Is there a gap in a qutrit chain with the moves 01 ↔ 02, 10 ↔ 20 and 11 ↔ 22?

Each site of an infinite chain has the states |0⟩, |1⟩, |2⟩, and H = Σhᵢ, where hᵢ acts on 2 consecutive sites as P₁ + P₂ + P₃ + P₄, with orthogonal projectors on
P₁: 2|01⟩ − |02⟩
P₂: 2|10⟩ − |20⟩
P₃: |11⟩ − |22⟩
P₄: the span of |12⟩, |21⟩
Bound Δ, the infimum of the positive spectrum over all finite defects and domain walls between zero-energy states.

All bounds are rounded outwards (lower ones down, upper ones up). The percentage width comes from the printed bounds, as does the percentage after “at least”, which is rounded down.

The moves conserve the count N(1) + N(2). Up to period 3, the repeating pattern on which no term acts is 0.

Upper bounds. H maps a finite defect in such patterns only to other shapes and positions of it, and any positive level among these is at least Δ. A search of hundreds of defects for low levels gave these examples:
- …000 1 000… and …000 2 000… form a closed class, which stays in place. On it 5H = [[8,−4], [−4,2]]. Here there is 1 zero mode, and the next level is 2.
- …000 11 000…, …000 21 000…, …000 22 000… and …000 12 000… form a closed class, which stays in place. On it 10H = [[21,−4,−5,−4], [−4,20,−4,0], [−5,−4,9,−4], [−4,0,−4,20]]. Here the lowest level is (3 − √5)/2 ≤ 0.381967.

On 3 sites, h₁+h₂ splits the strings on which it acts into connected classes:
001 002 (and 1 more with this spectrum): [[4,−2], [−2,1]]/5, eigenvalues 0, 1
010 020: [[8,−4], [−4,2]]/5, eigenvalues 0, 2
011 012 021 022 (and 1 more with this spectrum): [[13,0,−4,−5], [0,18,0,−4], [−4,0,12,0], [−5,−4,0,7]]/10, characteristic polynomial (x − 1)(x − 2)(2x² − 4x + 1), eigenvalues (2 − √2)/2, 1, (2 + √2)/2, 2
101 102 201 202: [[8,−2,−2,0], [−2,5,0,−2], [−2,0,5,−2], [0,−2,−2,2]]/5, eigenvalues 0, 1 (×2), 2
111 122 221 (and 1 more with this spectrum): [[2,−1,−1], [−1,3,0], [−1,0,3]]/2, eigenvalues 1/2, 3/2, 2
121 (and 1 more with this spectrum): 2

A short certificate, checked exactly, is M = 0.5{h₁,h₂} + 0.5{h₂,h₃} + {h₁,h₃} + ΣᵢΣ_P aᵢ(P) Pᵢ ≥ 0, where h = ΣP:
projector | a₁, a₂, a₃ | 1 − Σa
P₁ | −0.2, 0.8, 0.05 | 0.35
P₂ | 0.01, 0.8, −0.16 | 0.35
P₃ | 0.2, 0.3, 0.15 | 0.35
P₄ | 0.17, 0.32, 0.16 | 0.35
The anticommutators have total weight 1 at each distance up to 2, as in H², and farther terms commute and have products ≥ 0. So the translates of M add up to at most H² − 0.35H, and Δ ≥ 0.35.

Lower bounds. Let εₘ be the least nonzero level of m consecutive terms with open ends. Terms more than 1 apart commute, so their products are ≥ 0, and ‖h‖ ≤ 1. Squaring the block and adding its translates, as Knabe did, then gives Δ ≥ (mεₘ − 1)/(m − 1). Gosset and Mozgunov's weights j(m + 1 − j) on the terms give (ε₇ − 1/12) at m = 7. More flexibly, a semidefinite program makes Σᵢⱼhᵢhⱼ/(m − |i − j|) − γΣhᵢ/m + Y⊗1 − 1⊗Y ≥ 0 on the block, where Y acts on the excited states of m − 1 terms, within each class of strings that they connect. Over all translates Y cancels and only distant products are missing, so H² ≥ γH and Δ ≥ γ.
m | largest matrix | εₘ ≥ | in the class of | Knabe | Gosset–Mozgunov | unknowns in Y | γ | seconds
2 | 4 | 0.2928 | 011 | none | none | 5 | none | 0.02
3 | 8 | 0.2928 | 0011 | none | none | 43 | 0.381965 | 0.09
4 | 16 | 0.2928 | 00011 | 0.0570 | 0.110 | – | not run | 0.03
5 | 32 | 0.2928 | 000011 | 0.116 | 0.164 | – | not run | 0.05
6 | 64 | 0.2928 | 0000011 | 0.151 | 0.192 | – | not run | 0.1
7 | 128 | 0.2928 | 00000011 | 0.174 | 0.209 | – | not run | 0.5

What mattered at m = 3. Each version of that inequality is limited by a worst block state (uncertified), whose products at distance 0, 1, … add up to about the best γ, in units of its energy. With Y = 0 it has 25, 50, 25% of its energy on successive terms (averaged over degenerate states), whereas Y forces equal shares.
version | % of its energy in the leading parts of h | products by distance | γ
Y = 0 | P₄: 32, P₁: 25, P₂: 25, P₃: 18 | 1.000, −1.061, ≈0 | none
no products beyond distance 1 | P₄: 35, P₁: 23, P₂: 23, P₃: 19 | 1.000, −1.000 | none
full | P₄: 46, P₃: 26, P₁: 14, P₂: 14 | 1.000, −0.894, 0.276 | 0.381965

So 0.381965 ≤ Δ ≤ 0.381967, a width of under 0.001% of the upper bound. The level ε₇ ≤ 0.2929, with 25, 25, ≈0, ≈0, ≈0, 25, 25% of its energy on successive terms (averaged over its degenerate states), lies at least 23% below Δ: the ends put it inside the bulk gap.